H₄³⁺ as a centred triangle: a lower bound from the local energy, built term by term

An electron moves around these fixed nuclei, with positions (x, y, z) in bohr:
  1: charge 1 at (0, 0, 0)
  2: charge 1 at (1.2, 0, 0)
  3: charge 1 at (−0.6, 1.04, 0)
  4: charge 1 at (−0.6, −1.04, 0)
E is the ground-state energy. In atomic units, without the constant repulsion between the nuclei, H = −∇²/2 + V, where V is the sum over the nuclei of −(charge)/(distance from the nucleus). Write Δ for ∇².
A variational calculation with many Gaussians gives E ≈ −2.7964 (computed). The task is to prove a lower bound without a basis set.

Terms that are alike share a coefficient, and are written as sums:
  Σ is over all the nuclei
  Σ_A is over nucleus 1
  Σ_B is over nuclei 2, 3 and 4
  Σ_K is over the pairs (1, 2), (1, 3) and (1, 4), 1.2 apart
Inside a sum, a is the electron's distance from the first nucleus and b from the second. So |∇a| = 1 and Δa = 2/a, and c = ∇a·∇b is the cosine of the angle between the directions to the two nuclei. Also r² = x² + y² + z².

The local energy of φ = exp(−S) is
  W = Hφ/φ = V + ΔS/2 − |∇S|²/2.
For any state ψ, integration by parts gives ⟨ψ|H − W|ψ⟩ = ∫|∇ψ − ψ∇φ/φ|²/2 ≥ 0, so E ≥ inf W (Barta's inequality). Here S must be finite inside the region. It may have cusps, but no kink across a surface, which would add a delta function to W. W is concave in the coefficients of S, so optimizing them is a convex problem with one constraint for each configuration, and only a few constraints are active. Adding a multiple of f to S changes W at the rate Δf/2 − ∇S·∇f. It can raise the best bound by at most its coefficient times the sum of these rates, weighted by the active constraints' Lagrange multipliers. Limits are for ε → 0⁺. Where W diverges, the constraint is that its leading coefficient is not negative, and the rates are those of that coefficient. The rates use the printed coefficients. Multipliers and optimized values are only computed. The multipliers add up to 1, apart from those where W diverges, and negligible ones are left out. “Proved” means that W ≥ the bound was verified for all configurations by interval arithmetic on boxes, with 1/r as a coordinate far away, and with each pole bounded through its coefficient. Proved bounds are rounded down, and the gaps and their percentages come from the bounds and E as printed.

Start with S = α Σ_A(a) + β Σ_B(a), a product of orbitals on all the nuclei. W's poles at the nuclei must not be negative, so α ≥ 1 and β ≥ 1. But far away all the ∇a are parallel, so |∇S|² tends to at least 16, and the best bound is only −8. S needs each cusp only near its own nucleus.

Each new term comes from a scan of simple ones, with additive constants sized from the variational calculation. Every candidate in turn is added, with all the coefficients roughly optimized, and one is picked by how close its bound comes to the computed E, with a penalty for a long formula. The other candidates shown are sampled afterwards, favouring those that gain, but leaving out any that beat it or nearly tie. Pairs of the candidates shown are tried too, though some may be skipped. A pair is kept only if it looks clearly better than those tried that include the term picked and have no tiny coefficient. The search also tries dropping a term that it added earlier, or changing any additive constant in it. These tries are reported only when they are adopted.

Round 1. About 110 candidates are tried for a term γf, including these:
  f = Σ_K(1/(3 + ab)), Δf = Σ_K(−2a/(b(3 + ab)²) − 2b/(a(3 + ab)²) − 2c/(3 + ab)² + 2a²/(3 + ab)³ + 2b²/(3 + ab)³ + 4abc/(3 + ab)³).
  f = z²/√(3 + r²), Δf = −7z²/((3 + r²)√(3 + r²)) + 3r²z²/((3 + r²)²√(3 + r²)) + 2/√(3 + r²).
  f = Σ_K(ln(3 + (a − b)²)), Δf = Σ_K(4(a − b)/(a(3 + (a − b)²)) − 4(a − b)/(b(3 + (a − b)²)) + 4(1 − c)/(3 + (a − b)²) + 8(a − b)²(c − 1)/(3 + (a − b)²)²).
  f = ln(Σ(exp(−2a))), for which, with m for the sum, ∇m = Σ((−2 exp(−2a))∇a), Δm = Σ((4 − 4/a) exp(−2a)) and Δf = Δm/m − |∇m|²/m².
  f = ln(2 Σ_A(exp(−1.2a)) + Σ_B(exp(−1.2a))).
  f = z²/√(1 + r²), Δf = −7z²/((1 + r²)√(1 + r²)) + 3r²z²/((1 + r²)²√(1 + r²)) + 2/√(1 + r²).
With all the coefficients optimized again:
  f | best γ | bound
  Σ_K(1/(3 + ab)) | −5.8 | −3.00
  z²/√(3 + r²) | no gain (meaning under about 1% of what is left to gain)
  Σ_K(ln(3 + (a − b)²)) | −0.63 | −3.00
  ln(Σ(exp(−2a))) | −0.41 | −2.92
  ln(2 Σ_A(exp(−1.2a)) + Σ_B(exp(−1.2a))) | −1.1 | −2.85
  z²/√(1 + r²) | no gain
Keep ln(2 Σ_A(exp(−1.2a)) + Σ_B(exp(−1.2a))), so that S = α Σ_A(a) + β Σ_B(a) + γ ln(2 Σ_A(exp(−1.2a)) + Σ_B(exp(−1.2a))).
With γ = −1.11, β = 0.23 and α = 0.03, E ≥ −2.856 is proved, which leaves a gap of 0.060 to the computed E.
At the optimum, the active constraints are:
  (1) (0, 0, 0.6), 0.60 from nucleus 1: multiplier 0.83
  (2) (1.54, 0, 0), 0.34 from nucleus 2: multiplier 0.17

Round 2. About 80 candidates are tried for a term δf, including these:
  f = Σ_B(√(3 + a²)), Δf = Σ_B(3/√(3 + a²) − a²/((3 + a²)√(3 + a²))).
  f = ln(Σ(1/(5 + a²))), for which, with m for the sum, ∇m = Σ((−2a/(5 + a²)²)∇a), Δm = Σ(8a²/(5 + a²)³ − 6/(5 + a²)²) and Δf = Δm/m − |∇m|²/m².
  f = ln(Σ(1/(2 + a))), for which, with m for the sum, ∇m = Σ((−1/(2 + a)²)∇a), Δm = Σ(2/(2 + a)³ − 2/(a(2 + a)²)) and Δf = Δm/m − |∇m|²/m².
  f = Σ_K(ln(0.3 + ab)), Δf = Σ_K(2a/(b(0.3 + ab)) + 2b/(a(0.3 + ab)) + 2c/(0.3 + ab) − a²/(0.3 + ab)² − b²/(0.3 + ab)² − 2abc/(0.3 + ab)²).
  f = Σ_K(ln(1 + ab)), Δf = Σ_K(2a/(b(1 + ab)) + 2b/(a(1 + ab)) + 2c/(1 + ab) − a²/(1 + ab)² − b²/(1 + ab)² − 2abc/(1 + ab)²).
With all the coefficients optimized again:
  f | rates at (1), (2) | weighted sum | best δ | bound
  Σ_B(√(3 + a²)) | 0.66, −1.6 | 0.28 | 0.15 | −2.819
  ln(Σ(1/(5 + a²))) | −0.11, 0.26 | −0.047 | −0.66 | −2.836
  ln(Σ(1/(2 + a))) | 0.027, 0.13 | 0.045 | 1.0 | −2.820
  Σ_K(ln(0.3 + ab)) | −1.1, −3.3 | −1.5 | −0.0064 | −2.847
  Σ_K(ln(1 + ab)) | 0.16, −2.0 | −0.21 | −0.051 | −2.846
Keep Σ_B(√(3 + a²)), so that S = α Σ_A(a) + β Σ_B(a) + γ ln(2 Σ_A(exp(−1.2a)) + Σ_B(exp(−1.2a))) + δ Σ_B(√(3 + a²)).
With δ = 0.15, γ = −1.21, β = 0.14 and α = −0.061, E ≥ −2.82 is proved, which leaves a gap of 0.024.
At the optimum, the active constraints are:
  (1) (0.49, 0, 0.32), 0.59 from nucleus 1: multiplier 0.69
  (2) (1.74, 0, 0), 0.54 from nucleus 2: multiplier 0.26
  (3) (2.5, 0, 0), 1.3 from nucleus 2: multiplier 0.05

Round 3. About 60 candidates are tried for a term ηf, including these:
  f = Σ_K(ab/(1 + a + b)), Δf = Σ_K(2a/(b(1 + a + b)) + 2b/(a(1 + a + b)) + 2c/(1 + a + b) − 2a(2 + c)/(1 + a + b)² − 2b(2 + c)/(1 + a + b)² + 4ab(1 + c)/(1 + a + b)³).
  f = Σ_A(ln(3 + a²)), Δf = Σ_A(6/(3 + a²) − 4a²/(3 + a²)²).
  f = 1/(0.3 + r²), Δf = 8r²/(0.3 + r²)³ − 6/(0.3 + r²)².
  f = Σ_B(1/(3 + a²)), Δf = Σ_B(8a²/(3 + a²)³ − 6/(3 + a²)²).
  f = Σ_K(ab/(a + b)), Δf = Σ_K(2a/(b(a + b)) + 2b/(a(a + b)) + 2c/(a + b) − 2a(2 + c)/(a + b)² − 2b(2 + c)/(a + b)² + 4ab(1 + c)/(a + b)³).
  f = Σ_K(ln(3 + (a − b)²)).
  f = (x³ − 3xy²)/(3 + r²)², Δf = −36x³/(3 + r²)³ + 108xy²/(3 + r²)³ + 24r²x³/(3 + r²)⁴ − 72r²xy²/(3 + r²)⁴.
With all the coefficients optimized again:
  f | rates at (1), (2), (3) | weighted sum | best η | bound
  Σ_K(ab/(1 + a + b)) | 0.58, −1.7, −2.5 | −0.17 | −0.040 | −2.8152
  Σ_A(ln(3 + a²)) | 0.48, −0.85, −0.97 | 0.062 | 0.15 | −2.8150
  1/(0.3 + r²) | 0.81, 0.70, 0.27 | 0.75 | 0.011 | −2.8149
  Σ_B(1/(3 + a²)) | −0.16, 0.16, 0.32 | −0.053 | −0.082 | −2.8161
  Σ_K(ab/(a + b)) | 0.36, −1.9, −2.6 | −0.38 | −0.016 | −2.8155
  Σ_K(ln(3 + (a − b)²)) | 0.58, −0.64, −0.15 | 0.23 | 0.063 | −2.8079
  (x³ − 3xy²)/(3 + r²)² | −0.090, −0.46, −0.24 | −0.19 | −0.031 | −2.8152
Keep Σ_K(ln(3 + (a − b)²)), so that S = α Σ_A(a) + β Σ_B(a) + γ ln(2 Σ_A(exp(−1.2a)) + Σ_B(exp(−1.2a))) + δ Σ_B(√(3 + a²)) + η Σ_K(ln(3 + (a − b)²)).
With η = 0.06, δ = 0.146, γ = −1.31, β = 0.1005 and α = −0.0624, E ≥ −2.808 is proved, which leaves a gap of 0.012.
At the optimum, the active constraints are:
  (1) (0.69, 0, 0.47), 0.69 from nucleus 2: multiplier 0.81
  (2) (1.7, 0, 0), 0.50 from nucleus 2: multiplier 0.1
  (3) (1.1, 1.9, 0), 1.9 from nuclei 2 and 3: multiplier 0.09
  (4) (ε, 0, 0), on nucleus 1: εW → α − 0.885γ − 1.62η − 1 (to three digits), multiplier 0.24

Round 4. About 55 candidates are tried for a term ζf, including these:
  f = (x³ − 3xy²)/(1 + r²)², Δf = −36x³/(1 + r²)³ + 108xy²/(1 + r²)³ + 24r²x³/(1 + r²)⁴ − 72r²xy²/(1 + r²)⁴.
  f = Σ_K(ab/(a + b)).
  f = z²/(0.3 + r²), Δf = 2/(0.3 + r²) − 14z²/(0.3 + r²)² + 8r²z²/(0.3 + r²)³.
  f = Σ_K((a − b)²), Δf = Σ_K(12 − 4a/b − 4b/a − 4c).
With all the coefficients optimized again:
  f | rates at (1), (2), (3), (4) | weighted sum | best ζ | bound
  (x³ − 3xy²)/(1 + r²)² | −0.96, −0.77, 0.35, 0 | −0.82 | −0.0055 | −2.8041
  Σ_K(ab/(a + b)) | −0.17, −1.8, −2.1, 3.0 | 0.21 | 0.0012 | −2.8077
  z²/(0.3 + r²) | −0.48, 0.31, 0.20, 0 | −0.34 | −0.0045 | −2.8067
  Σ_K((a − b)²) | 2.1, −3.1, −0.19, −7.2 | −0.35 | −0.00066 | −2.8077
Keep (x³ − 3xy²)/(1 + r²)², so that S = α Σ_A(a) + β Σ_B(a) + γ ln(2 Σ_A(exp(−1.2a)) + Σ_B(exp(−1.2a))) + δ Σ_B(√(3 + a²)) + η Σ_K(ln(3 + (a − b)²)) + ζ(x³ − 3xy²)/(1 + r²)².
With ζ = −0.0055, η = 0.066, δ = 0.15, γ = −1.315, β = 0.0914 and α = −0.056, E ≥ −2.8043 is proved, which leaves a gap of 0.0079.

So far, S = −0.056 Σ_A(a) + 0.0914 Σ_B(a) − 1.315 ln(2 Σ_A(exp(−1.2a)) + Σ_B(exp(−1.2a))) + 0.15 Σ_B(√(3 + a²)) + 0.066 Σ_K(ln(3 + (a − b)²)) − 0.0055(x³ − 3xy²)/(1 + r²)²
gives E ≥ −2.8043. The gap is 0.28% of the binding energy, −E.

The search went further. Those steps are left out, as each gained little or was not proved, but they did lead to a better bound. The best one proved is E ≥ −2.803, which leaves a gap of 0.0066, and comes from
  S = −0.051 Σ_A(a) + 0.0857 Σ_B(a) − 1.323 ln(2 Σ_A(exp(−1.2a)) + Σ_B(exp(−1.2a))) + 0.15 Σ_B(√(3 + a²)) + 0.074 Σ_K(ln(3 + (a − b)²)) − 0.008(x³ − 3xy²)/(1 + r²)² + 0.013z²/(3 + r²) + 0.001 Σ_K(1/(a² + b²)).